Gap of a frustration-free condensate with 5 modes

N bosons with annihilators a, b, c, d, e have the Hamiltonian H/N, where H = B₁†B₁ + B₂†B₂ + 2B₃†B₃ + B₄†B₄ + B₅†B₅ + B₆†B₆ + 2B₇†B₇ and
B₁ = ad − 2ae
B₂ = ad − bc
B₃ = bd − 2be
B₄ = cd − 2ce
B₅ = d² − 2de
B₆ = d² − 4e²
B₇ = de − 2e²
Bound the least nonzero level Δ as N → ∞.

All bounds are rounded outwards (lower ones down, upper ones up). The percentage width comes from the printed bounds.

H is a sum of positive terms hᵢⱼ, one for each pair of particles. On monomials in the creation operators it acts by differentiation, and is an integer matrix. It conserves n(b) − n(c) and n(b) + n(d) + n(e). Two particles: H = [[2,−2,−1], [−2,4,0], [−1,0,1]] on ad,ae,bc; H = [[2,−4], [−4,8]] on bd,be; H = [[1,−2], [−2,4]] on cd,ce; H = [[4,−2,−8], [−4,6,−8], [−8,−4,48]] on d²,de,e²; and H = 0 on any other pair. So a pair term has norm 50.

Upper bounds. A condensate φ on which every B vanishes has zero energy. Move one boson to an eigenvector of the weighted sum of ∇B∇Bᵀ/|φ|². That state is an eigenstate of H/N up to an error of order 1/√N, so each nonzero eigenvalue x is at least Δ. A search for condensates with low x gave these examples. By amplitudes a:b:c:d:e,
1:0:0:0:0 has [[0,0,0,0,0], [0,0,0,0,0], [0,0,0,0,0], [0,0,0,2,−2], [0,0,0,−2,4]], x³(x² − 6x + 4) = 0, so Δ ≤ 3 − √5 ≤ 0.763933.
6:1:0:0:0 has [[0,0,0,0,0], [0,0,0,0,0], [0,0,1,−6,0], [0,0,−6,74,−76], [0,0,0,−76,152]]/37, x³(1369x² − 8399x + 5662) = 0, so Δ ≤ 0.7711.
3:0:1:0:0 has [[0,0,0,0,0], [0,1,0,−3,0], [0,0,0,0,0], [0,−3,0,19,−20], [0,0,0,−20,40]]/10, x³(10x² − 60x + 41) = 0, so Δ ≤ (30 − 7√10)/10 ≤ 0.7865.
0:0:0:2:1 has [[4,0,0,0,0], [0,0,0,0,0], [0,0,0,0,0], [0,0,0,22,−44], [0,0,0,−44,88]]/5, x³(5x − 4)(x − 22) = 0, so Δ ≤ 4/5.
0:1:0:12:6 has [[144,0,−12,0,0], [0,0,0,0,0], [−12,0,1,0,0], [0,0,0,794,−1588], [0,0,0,−1588,3176]]/181, x³(181x − 145)(181x − 3970) = 0, so Δ ≤ 145/181.
0:0:1:6:3 has [[36,−6,0,0,0], [−6,1,0,0,0], [0,0,0,0,0], [0,0,0,199,−398], [0,0,0,−398,796]]/46, x³(46x − 37)(46x − 995) = 0, so Δ ≤ 37/46.

Lower bounds. H² sums products of pair terms that coincide (≥ 0), share one particle (T) or are disjoint (R ≥ 0). If T + tR ≥ κH for n particles and some fixed t, averaging over the n-subsets of N particles gives T + tR(n − 3)/(N − 3) ≥ κH(N − 2)/(n − 2). For large N the left side is at most H², so Δ ≥ κ/(n − 2). For n = 3, κ is the least generalized eigenvalue away from the zero mode. On the classes of connected states on which H acts:
a²d,a²e,abc: H = [[4,−4,−1], [−4,8,0], [−2,0,1]], T = [[16,−24,−2], [−24,40,2], [−4,4,1]], κ² − 6κ + 4 = 0, κ = 3 − √5
abd,abe,b²c: H = [[4,−6,−2], [−6,12,0], [−1,0,2]], T = [[25,−44,−6], [−44,80,8], [−3,4,2]], 3κ² − 23κ + 16 = 0, κ = (23 − √337)/6
acd,ace,bc²: H = [[3,−4,−2], [−4,8,0], [−1,0,2]], T = [[13,−22,−4], [−22,40,4], [−2,2,2]], 2κ² − 12κ + 9 = 0, κ = (6 − 3√2)/2
ad²,ade,ae²,bcd,bce: H = [[8,−4,−8,−1,0], [−8,12,−12,0,−1], [−8,−6,56,0,0], [−2,0,0,4,−6], [0,−1,0,−6,13]], T = [[56,−32,−64,−9,10], [−64,144,−328,12,−22], [−64,−164,832,8,4], [−18,12,16,27,−52], [20,−22,8,−52,104]], 293κ⁴ − 9578κ³ + 96125κ² − 313060κ + 89140 = 0, κ = 0.3141
b²d,b²e: H = [[4,−8], [−8,16]], T = [[40,−80], [−80,160]], κ = 10
bd²,bde,be²: H = [[8,−6,−8], [−12,16,−16], [−8,−8,64]], T = [[72,−52,−80], [−104,280,−704], [−80,−352,1728]], 7κ² − 268κ + 1844 = 0, κ = 8.993
c²d,c²e: H = [[2,−4], [−4,8]], T = [[10,−20], [−20,40]], κ = 5
cd²,cde,ce²: H = [[6,−4,−8], [−8,11,−12], [−8,−6,56]], T = [[34,−22,−48], [−44,124,−320], [−48,−160,832]], 17κ² − 383κ + 1624 = 0, κ = 5.664
d³,d²e,de²,e³: H = [[12,−4,−8,0], [−12,16,−12,−24], [−24,−12,60,−24], [0,−8,−8,144]], T = [[120,−40,−128,288], [−120,400,−248,−2352], [−384,−248,1576,−3408], [288,−784,−1136,13920]], κ³ − 131κ² + 3494κ − 21760 = 0, κ = 9.144
So Δ ≥ 0.314.
For n = 4, t = 1, κ is the least generalized eigenvalue away from the zero mode. On the worst classes of connected states on which H acts:
a²d²,a²de,a²e²,abcd,abce,b²c²: H = [[12,−6,−8,−1,0,0], [−12,18,−16,0,−1,0], [−8,−8,64,0,0,0], [−4,0,0,6,−8,−4], [0,−2,0,−8,17,0], [0,0,0,−1,0,4]], T + R = [[160,−104,−112,−15,14,4], [−208,392,−768,18,−32,0], [−112,−384,1808,8,6,0], [−60,36,32,72,−122,−28], [56,−64,24,−122,233,24], [4,0,0,−7,6,12]], 163κ⁵ − 10509κ⁴ + 223894κ³ − 1887833κ² + 5523287κ − 4515472 = 0, κ = 1.339
ad³,ad²e,ade²,ae³,bcd²,bcde,bce²: H = [[18,−6,−8,0,−1,0,0], [−18,24,−16,−24,0,−1,0], [−24,−16,70,−30,0,0,−1], [0,−8,−10,156,0,0,0], [−3,0,0,0,11,−8,−8], [0,−2,0,0,−16,22,−20], [0,0,−1,0,−8,−10,73]], T + R = [[336,−136,−208,384,−26,14,16], [−408,856,−720,−2640,32,−43,36], [−624,−720,3048,−5160,32,24,−140], [384,−880,−1720,17568,0,8,8], [−78,32,32,0,176,−146,−112], [84,−86,48,48,−292,611,−1272], [48,36,−140,24,−112,−636,2992]], κ = 1.227
So Δ ≥ 0.613.

Lower bounds on Δ as n grows. Knabe's version uses only the n-particle gap ε and the pair term's norm, and the other columns are κ/(n − 2):
n | largest matrix | gap ε of H ≥ | Knabe (ε − 50)/(n − 2) | t = 0 | t = 1 | t = 100 | seconds
3 | 5 | 2.468 | none | 0.314 | 0.314 | 0.314 | 0.07
4 | 7 | 3.235 | none | 0.560 | 0.613 | 0.714 | 0.1
5 | 9 | 4 | none | 0.636 | 0.693 | 0.7615 | 0.2
7 | 15 | 5.528 | none | 0.690 | 0.745 | 0.763931 | 0.4
10 | 26 | 7.821 | none | 0.725 | 0.763931 | 0.763931 | 0.7
15 | 51 | 11.64 | none | 0.749 | 0.763931 | 0.763931 | 2

So 0.763931 ≤ Δ ≤ 0.763933, a width of under 0.001% of the upper bound. A worst state (uncertified) at n = 15, t = 100 has mean composition 93:<1:<1:5:2%, against 100:0:0:0:0% for the best condensate above.